The transverse-field Ising model on a polyhedron of 4 triangles and 4 quadrilaterals, at Γ = 1

With Pauli matrices on 8 sites, H = C − Γ Σ Xᵢ and C = Σ J ZᵢZⱼ over 14 bonds:
J = −1 on 1–2, 1–3, 1–5, 2–3, 2–8, 3–4, 3–7, 4–5, 4–6, 5–6, 5–8, 6–7, 6–8, 7–8
Bound the lowest energy E₀.

Bounds are rounded outwards (lower ones down, upper ones up), and the values g(b) are rounded down before they are summed. Errors come from the printed bounds.

C is least, −14, in 2 configurations, such as all up. So −14 − 8×1 = −22 ≤ E₀ ≤ −14. Give each site half of its bonds' energy, of size at most ½Σ|J|. Xᵢ anticommutes with that, so E₀ ≥ −4×√(1² + 1.5²) − 4×√(1² + 2²) ≥ −16.156.

No off-diagonal element is positive, so E₀ ≥ min Hψ/ψ over configurations, for any ψ > 0 (Barta). Take ψ = r^(C/2) with r = 0.634. If flipping site i raises C by 2bᵢ, then Hψ/ψ = Σ g(bᵢ) with g(b) = −b/2 − 0.634ᵇ, which is at least −2.162 at b = 4, −1.755 at 3, −1.402 at 2, −1.134 at 1, −1 at 0, −1.078 at −1, −1.488 at −2, −2.425 at −3, −4.19 at −4. The worst configuration at each value of C:
C | configurations | down spins of the worst | Hψ/ψ
−14 | 2 | {} | 4g(4) + 4g(3) ≥ −15.668
−8 | 8 | {1} | 2g(4) + 2g(3) + 2g(2) + g(1) + g(−3) ≥ −14.197
−6 | 12 | {3} | 3g(4) + 4g(1) + g(−4) ≥ −15.212
−4 | 28 | {1,3} | 2g(4) + g(2) + 2g(1) + 2g(−1) + g(−2) ≥ −11.638
−2 | 48 | {1,4} | g(4) + g(3) + g(2) + g(1) + 2g(0) + 2g(−3) ≥ −13.303
0 | 52 | {2,5} | g(3) + 2g(2) + g(1) + g(0) + g(−1) + g(−3) + g(−4) ≥ −14.386
2 | 50 | {3,5} | 2g(2) + 2g(1) + 2g(−1) + 2g(−4) ≥ −15.608
4 | 36 | {2,3,5} | g(2) + g(1) + g(0) + 2g(−1) + g(−2) + g(−3) + g(−4) ≥ −13.795
6 | 16 | {2,5,7} | g(1) + 2g(0) + g(−1) + g(−2) + 2g(−3) + g(−4) ≥ −14.74
8 | 4 | {2,3,5,6} | 2g(−1) + 4g(−2) + 2g(−3) ≥ −12.958
So Barta's bound is E₀ ≥ −15.668.

The eigenvector certifies −15.17561 ≤ E₀ ≤ −15.17560. It has mean X ≈ 0.30, and weight ≈ 0.83 on the 2 minima of C. Optimized Barta and Rayleigh bounds, with sizes counted after symmetry, and errors from that upper end relative to the 1.1756 that it gains below −14:
  log ψ ∝ C (1 parameter): −15.660 (41%) and −14.979 (17%)
  a weight per bond (8 parameters): −15.505 (28%) and −14.995 (15%)
  + ZᵢZⱼ at distance 2 (16 parameters): −15.277 (8.6%) and −15.122 (4.6%)
  + any function of each bᵢ (24 parameters): −15.192 (1.4%) and −15.1696 (0.51%)
Minimizing ⟨H⟩ subject only to ⟨O†O⟩ ≥ 0 needs no enumeration. It gives −15.368 (16%; 53 moments) with O spanned by 1 and single Paulis, −15.368 (16%; 123 moments) with bond ZZ too and −15.187 (0.97%; 772 moments, 0.4 s) with all bond strings.

The two simple lower bounds at other fields, each retuned:
Γ | anticommutation ≥ | r | Barta ≥ | E₀ ≤
0.25 | −14.15 | 0.43 | −14.12 | −14.07
3 | −27.84 | 0.8355 | −26.85 | −25.53
10 | −81.24 | 0.9496 | −80.78 | −80.36